Density-matrix bounds for ClNP as P–N–Cl bends, (7e, 5o)

The model geometry is Cs, with these bond lengths in Å: P–N 1.56; N–Cl 1.72. Angle: Cl–N–P 130°. From there the angle P–N–Cl is set to θ = 90°, 105°, 120°, 135°, 150°, 165° and 180°. At each point H is the Coulomb Hamiltonian of 7 electrons in the 5 natural orbitals of a ²A′ CASSCF/def2-SVP solution, with 16 inner orbitals (13 a′, 3 a″) kept full. This finite model is defined by its integrals in double precision, and its lower bounds say nothing about the continuum.

Orbitals at 135° (Cs labels; main atomic weights):
1 (a′): on P; P 3s 62%, P 3p 26%
2 (a′): mixed; N 2p 64%, P 3p 19%
3 (a″): π(P–N); N 2p 59%, P 3p 39%
4 (a′): in-plane π*(P–N); P 3p 77%, N 2p 14%
5 (a″): π*(P–N); P 3p 60%, N 2p 38%

E(θ) is H's lowest doublet eigenvalue, in millihartree (mEh) from −854.276 hartree. The correlation energy will mean its depth below Φ, the high-spin determinant of these orbitals with most weight in that state. How do the lower bounds hold up along this path, and what do they prove about its shape?

Energy bounds are rounded outwards (lower ones down, upper ones up). The gaps and percentages that follow come from the printed numbers, and are rounded up where marked ≤.

⟨H⟩ is linear in the one- and two-electron density matrices (the moments), so its minimum under conditions that every state obeys is a lower bound, here certified in interval arithmetic. The minimizing moments are called the optimum. With annihilators a, occupations n = a†a and their total N, ⟨B†B⟩ ≥ 0 for any linear combination B of monomials aa (D), a†a† (Q) or a†a (G). For aaa (T1) or a†aa (T2), the three-electron terms cancel in ⟨B†B + BB†⟩ ≥ 0. With S_z = S = 1/2, the sum rules are ⟨X(N↑ − 4)⟩ = ⟨X(N↓ − 3)⟩ = ⟨XS₊⟩ = 0 for X = 1 or a†a.

Full CI gives the trial state Ψ (²A′), which is numerically exact, so the gaps below are the lower bounds' own slack.
θ | natural occupations | weight of Φ | correlation energy | E ≤
90° | 2.00 1.99 1.88 1.00 0.13 | 0.93 | 41.0 | 0.419
105° | 2.00 1.99 1.88 1.01 0.13 | 0.93 | 43.0 | −35.762
120° | 2.00 1.98 1.89 1.01 0.12 | 0.93 | 46.0 | −48.514
135° | 1.99 1.98 1.89 1.02 0.12 | 0.93 | 48.9 | −48.630
150° | 1.99 1.97 1.90 1.03 0.11 | 0.93 | 50.6 | −41.376
165° | 1.99 1.97 1.90 1.03 0.11 | 0.93 | 51.3 | −31.759
180° | 1.99 1.97 1.90 1.03 0.11 | 0.93 | 51.4 | −26.979

Lower bounds, with each gap as a share of the correlation energy:
θ | DQ | DQG | DQG+T1 | DQG+T1+T2
90° | −9.09 (23%) | 0.333 (0.21%) | 0.390 (0.071%) | 0.418 (≤ 0.0025%)
105° | −66.2 (71%) | −36.092 (0.77%) | −35.874 (0.26%) | −35.763 (≤ 0.0024%)
120° | −95.2 (101%) | −49.288 (1.7%) | −48.699 (0.40%) | −48.515 (≤ 0.0022%)
135° | −103.8 (113%) | −49.815 (2.4%) | −48.934 (0.62%) | −48.631 (≤ 0.0021%)
150° | −100.7 (117%) | −42.815 (2.8%) | −41.840 (0.92%) | −41.377 (≤ 0.0020%)
165° | −92.7 (119%) | −33.286 (3.0%) | −32.392 (1.2%) | −31.760 (≤ 0.0020%)
180° | −88.1 (119%) | −28.504 (3.0%) | −27.693 (1.4%) | −26.980 (≤ 0.0020%)
mean seconds | 0.04 | 0.07 | 0.1 | 0.5

Next is the DQG optimum, uncertified. An eigenvalue is the least value of a condition's mean square over B with coefficients of norm 1 (– if above −10⁻⁵).
θ | DQG gap | largest difference from Ψ's occupations | T1 eigenvalue | T2 eigenvalue | gap closed by T1
90° | 0.086 | 0.0004 | −0.00030 | −0.00055 | 66%
105° | 0.330 | 0.0015 | −0.0010 | −0.0017 | 66%
120° | 0.774 | 0.0029 | −0.0023 | −0.0031 | 76%
135° | 1.185 | 0.0046 | −0.0035 | −0.0041 | 74%
150° | 1.439 | 0.0058 | −0.0042 | −0.0047 | 68%
165° | 1.527 | 0.0062 | −0.0044 | −0.0049 | 59%
180° | 1.525 | 0.0062 | −0.0045 | −0.0049 | 53%

At 90°, Ψ has the leading weights |22210⟩ 0.933, |22012⟩ 0.055, |22111⟩ 0.0068 (digits are occupations of that point's natural orbitals, in order). The DQG optimum violates T1, for example on orbitals 1 [σ(P–N, N–Cl)], 2 [σ*(P–N)], 3 [π(P–N)], 4 [P 3p] and 5 [π*(P–N)]. Take B₁ = a₃↓a₃↑a₁↓, B₂ = a₃↓a₃↑a₂↓, B₃ = a₅↑a₄↓a₃↓ and B₄ = a₅↓a₄↓a₃↑ (braces are anticommutators).
rounded mean of | Ψ | DQG
{B₁†, B₁} = n₁↓n₃↑n₃↓ + (1−n₁↓)(1−n₃↑)(1−n₃↓) = 1 − n₁↓ − n₃↑ − n₃↓ + n₁↓n₃↑ + n₁↓n₃↓ + n₃↑n₃↓ | 0.93549 | 0.93568
{B₂†, B₂} = n₂↓n₃↑n₃↓ + (1−n₂↓)(1−n₃↑)(1−n₃↓) | 0.93295 | 0.93318
{B₃†, B₃} = n₃↓n₄↓n₅↑ + (1−n₃↓)(1−n₄↓)(1−n₅↑) | 0.00249 | 0.00260
{B₄†, B₄} = n₃↑n₄↓n₅↓ + (1−n₃↑)(1−n₄↓)(1−n₅↓) | 0.00181 | 0.00195
{B₁†, B₂} = [n₃↑n₃↓ − (1−n₃↑)(1−n₃↓)]a†₁↓a₂↓ = −(1 − n₃↑ − n₃↓)a†₁↓a₂↓ | 0.00068 | 0.00062
{B₁†, B₃} = [n₃↓ + (1−n₃↓)]a†₁↓a†₃↑a₅↑a₄↓ = a†₁↓a†₃↑a₅↑a₄↓ | −0.03018 | −0.03206
{B₁†, B₄} = −[n₃↑ + (1−n₃↑)]a†₁↓a†₃↓a₅↓a₄↓ = −a†₁↓a†₃↓a₅↓a₄↓ | 0.02117 | 0.02403
{B₂†, B₃} = [n₃↓ + (1−n₃↓)]a†₂↓a†₃↑a₅↑a₄↓ = a†₂↓a†₃↑a₅↑a₄↓ | −0.02082 | −0.02174
{B₂†, B₄} = −[n₃↑ + (1−n₃↑)]a†₂↓a†₃↓a₅↓a₄↓ = −a†₂↓a†₃↓a₅↓a₄↓ | 0.00970 | 0.01074
{B₃†, B₄} = [n₄↓ + (1−n₄↓)]a†₃↓a†₅↑a₅↓a₃↑ = a†₃↓a†₅↑a₅↓a₃↑ | 0.00022 | 0.00015
For B = 2B₁ + B₂ + 30B₃ − 28B₄, the last column gives ⟨B†B + BB†⟩ = 4×0.93568 + 0.93318 + 900×0.00260 + 784×0.00195 + 4×0.00062 − 120×0.03206 − 112×0.02403 − 60×0.02174 − 56×0.01074 − 1680×0.00015 = −0.14922, against 0.18303 in Ψ. Alone, this 4×4 block, the better of two tried, gives E ≥ 0.339, closing 7.0% of the gap.

At 135°, Ψ has the leading weights |22210⟩ 0.931, |22012⟩ 0.042, |21121⟩ 0.019. The DQG optimum violates T1, for example on orbitals 1 [on P], 2 [mixed], 3 [π(P–N)], 4 [in-plane π*(P–N)] and 5 [π*(P–N)]. Take B₁ = a₅↓a₅↑a₄↓, B₂ = a₄↓a₁↓a₁↑, B₃ = a₅↓a₃↑a₂↓ and B₄ = a₅↑a₃↓a₂↓, with {B₂†, B₃} = {B₂†, B₄} = 0.
rounded mean of | Ψ | DQG
{B₁†, B₁} = n₄↓n₅↑n₅↓ + (1−n₄↓)(1−n₅↑)(1−n₅↓) = 1 − n₄↓ − n₅↑ − n₅↓ + n₄↓n₅↑ + n₄↓n₅↓ + n₅↑n₅↓ | 0.9335 | 0.9313
{B₂†, B₂} = n₁↑n₁↓n₄↓ + (1−n₁↑)(1−n₁↓)(1−n₄↓) | 0.0247 | 0.0265
{B₃†, B₃} = n₂↓n₃↑n₅↓ + (1−n₂↓)(1−n₃↑)(1−n₅↓) | 0.0146 | 0.0152
{B₄†, B₄} = n₂↓n₃↓n₅↑ + (1−n₂↓)(1−n₃↓)(1−n₅↑) | 0.0093 | 0.0097
{B₁†, B₂} = [n₄↓ + (1−n₄↓)]a†₅↑a†₅↓a₁↓a₁↑ = a†₅↑a†₅↓a₁↓a₁↑ | −0.0469 | −0.0516
{B₁†, B₃} = [n₅↓ + (1−n₅↓)]a†₄↓a†₅↑a₃↑a₂↓ = a†₄↓a†₅↑a₃↑a₂↓ | 0.1059 | 0.1137
{B₁†, B₄} = −[n₅↑ + (1−n₅↑)]a†₄↓a†₅↓a₃↓a₂↓ = −a†₄↓a†₅↓a₃↓a₂↓ | −0.0742 | −0.0858
{B₃†, B₄} = [n₂↓ + (1−n₂↓)]a†₃↑a†₅↓a₅↑a₃↓ = a†₃↑a†₅↓a₅↑a₃↓ | −0.0083 | −0.0089
For B = B₁ + 2B₂ − 4B₃ + 3B₄, the last column gives ⟨B†B + BB†⟩ = 0.9313 + 4×0.0265 + 16×0.0152 + 9×0.0097 − 4×0.0516 − 8×0.1137 − 6×0.0858 + 24×0.0089 = −0.0494, against 0.0688 in Ψ. Alone, this 4×4 block gives E ≥ −49.574, closing 20% of the gap.

That optimum also violates T2, for example on orbitals 2 [mixed], 3 [π(P–N)], 4 [in-plane π*(P–N)] and 5 [π*(P–N)]. Take B₁ = a†₅↑a₃↓a₂↓ and B₂ = a†₃↑a₄↓a₃↓.
rounded mean of | Ψ | DQG
{B₁†, B₁} = n₂↓n₃↓(1−n₅↑) + (1−n₂↓)(1−n₃↓)n₅↑ = n₅↑ + n₂↓n₃↓ − n₂↓n₅↑ − n₃↓n₅↑ | 0.9333 | 0.9298
{B₂†, B₂} = (1−n₃↑)n₃↓n₄↓ + n₃↑(1−n₃↓)(1−n₄↓) | 0.0121 | 0.0129
{B₁†, B₂} = [n₃↓ + (1−n₃↓)]a†₂↓a†₃↑a₅↑a₄↓ = a†₂↓a†₃↑a₅↑a₄↓ | 0.1059 | 0.1137
In the last column the cross term's size exceeds the Cauchy–Schwarz limit √(0.9298×0.0129) = 0.1095. For B = B₁ − 8B₂, ⟨B†B + BB†⟩ = 0.9298 + 64×0.0129 − 16×0.1137 = −0.0638, against 0.0133 in Ψ. Alone, this 2×2 block gives E ≥ −49.759, closing 4.7% of the gap.

At 165°, where the DQG gap is largest in mEh, Ψ has the leading weights |22210⟩ 0.933, |22012⟩ 0.036, |21121⟩ 0.024. The DQG optimum violates T1, for example on orbitals 1 [on P], 2 [in-plane π(P–N)], 3 [π(P–N)], 4 [in-plane π*(P–N)] and 5 [π*(P–N)]. Take B₁ = a₅↓a₅↑a₄↓, B₂ = a₄↓a₁↓a₁↑, B₃ = a₅↓a₃↑a₂↓ and B₄ = a₅↑a₃↓a₂↓, with {B₂†, B₃} = {B₂†, B₄} = 0.
rounded mean of | Ψ | DQG
{B₁†, B₁} = n₄↓n₅↑n₅↓ + (1−n₄↓)(1−n₅↑)(1−n₅↓) = 1 − n₄↓ − n₅↑ − n₅↓ + n₄↓n₅↑ + n₄↓n₅↓ + n₅↑n₅↓ | 0.9347 | 0.9318
{B₂†, B₂} = n₁↑n₁↓n₄↓ + (1−n₁↑)(1−n₁↓)(1−n₄↓) | 0.0299 | 0.0321
{B₃†, B₃} = n₂↓n₃↑n₅↓ + (1−n₂↓)(1−n₃↑)(1−n₅↓) | 0.0179 | 0.0186
{B₄†, B₄} = n₂↓n₃↓n₅↑ + (1−n₂↓)(1−n₃↓)(1−n₅↑) | 0.0120 | 0.0122
{B₁†, B₂} = [n₄↓ + (1−n₄↓)]a†₅↑a†₅↓a₁↓a₁↑ = a†₅↑a†₅↓a₁↓a₁↑ | −0.0529 | −0.0575
{B₁†, B₃} = [n₅↓ + (1−n₅↓)]a†₄↓a†₅↑a₃↑a₂↓ = a†₄↓a†₅↑a₃↑a₂↓ | −0.1179 | −0.1267
{B₁†, B₄} = −[n₅↑ + (1−n₅↑)]a†₄↓a†₅↓a₃↓a₂↓ = −a†₄↓a†₅↓a₃↓a₂↓ | 0.0881 | 0.0996
{B₃†, B₄} = [n₂↓ + (1−n₂↓)]a†₃↑a†₅↓a₅↑a₃↓ = a†₃↑a†₅↓a₅↑a₃↓ | −0.0111 | −0.0119
For B = B₁ + 2B₂ + 4B₃ − 3B₄, the last column gives ⟨B†B + BB†⟩ = 0.9318 + 4×0.0321 + 16×0.0186 + 9×0.0122 − 4×0.0575 − 8×0.1267 − 6×0.0996 + 24×0.0119 = −0.0880, against 0.0317 in Ψ. Alone, this 4×4 block gives E ≥ −32.976, closing 20% of the gap.

That optimum also violates T2, for example on orbitals 2 [in-plane π(P–N)], 3 [π(P–N)], 4 [in-plane π*(P–N)] and 5 [π*(P–N)]. Take B₁ = a†₅↑a₃↓a₂↓ and B₂ = a†₃↑a₄↓a₃↓.
rounded mean of | Ψ | DQG
{B₁†, B₁} = n₂↓n₃↓(1−n₅↑) + (1−n₂↓)(1−n₃↓)n₅↑ = n₅↑ + n₂↓n₃↓ − n₂↓n₅↑ − n₃↓n₅↑ | 0.9345 | 0.9302
{B₂†, B₂} = (1−n₃↑)n₃↓n₄↓ + n₃↑(1−n₃↓)(1−n₄↓) | 0.0149 | 0.0160
{B₁†, B₂} = [n₃↓ + (1−n₃↓)]a†₂↓a†₃↑a₅↑a₄↓ = a†₂↓a†₃↑a₅↑a₄↓ | −0.1179 | −0.1267
In the last column the cross term's size exceeds the Cauchy–Schwarz limit √(0.9302×0.0160) = 0.1220. For B = B₁ + 7B₂, ⟨B†B + BB†⟩ = 0.9302 + 49×0.0160 − 14×0.1267 = −0.0596, against 0.0140 in Ψ. Alone, this 2×2 block gives E ≥ −33.184, closing 6.7% of the gap.

One point's lower bound and another's upper bound enclose E(180°) − E(135°), which the trial energies put at 21.651.
conditions | at least | at most | width over that
DQG | −28.504 − (−48.630) = 20.126 | −26.979 − (−49.815) = 22.836 | 13%
DQG+T1 | −27.693 − (−48.630) = 20.937 | −26.979 − (−48.934) = 21.955 | 4.7%
DQG+T1+T2 | −26.980 − (−48.630) = 21.65 | −26.979 − (−48.631) = 21.652 | 0.0092%
DQG+T1+T2 proves that 135° is the lowest of these points in this orbital space, whereas DQG+T1 cannot rule out 120°.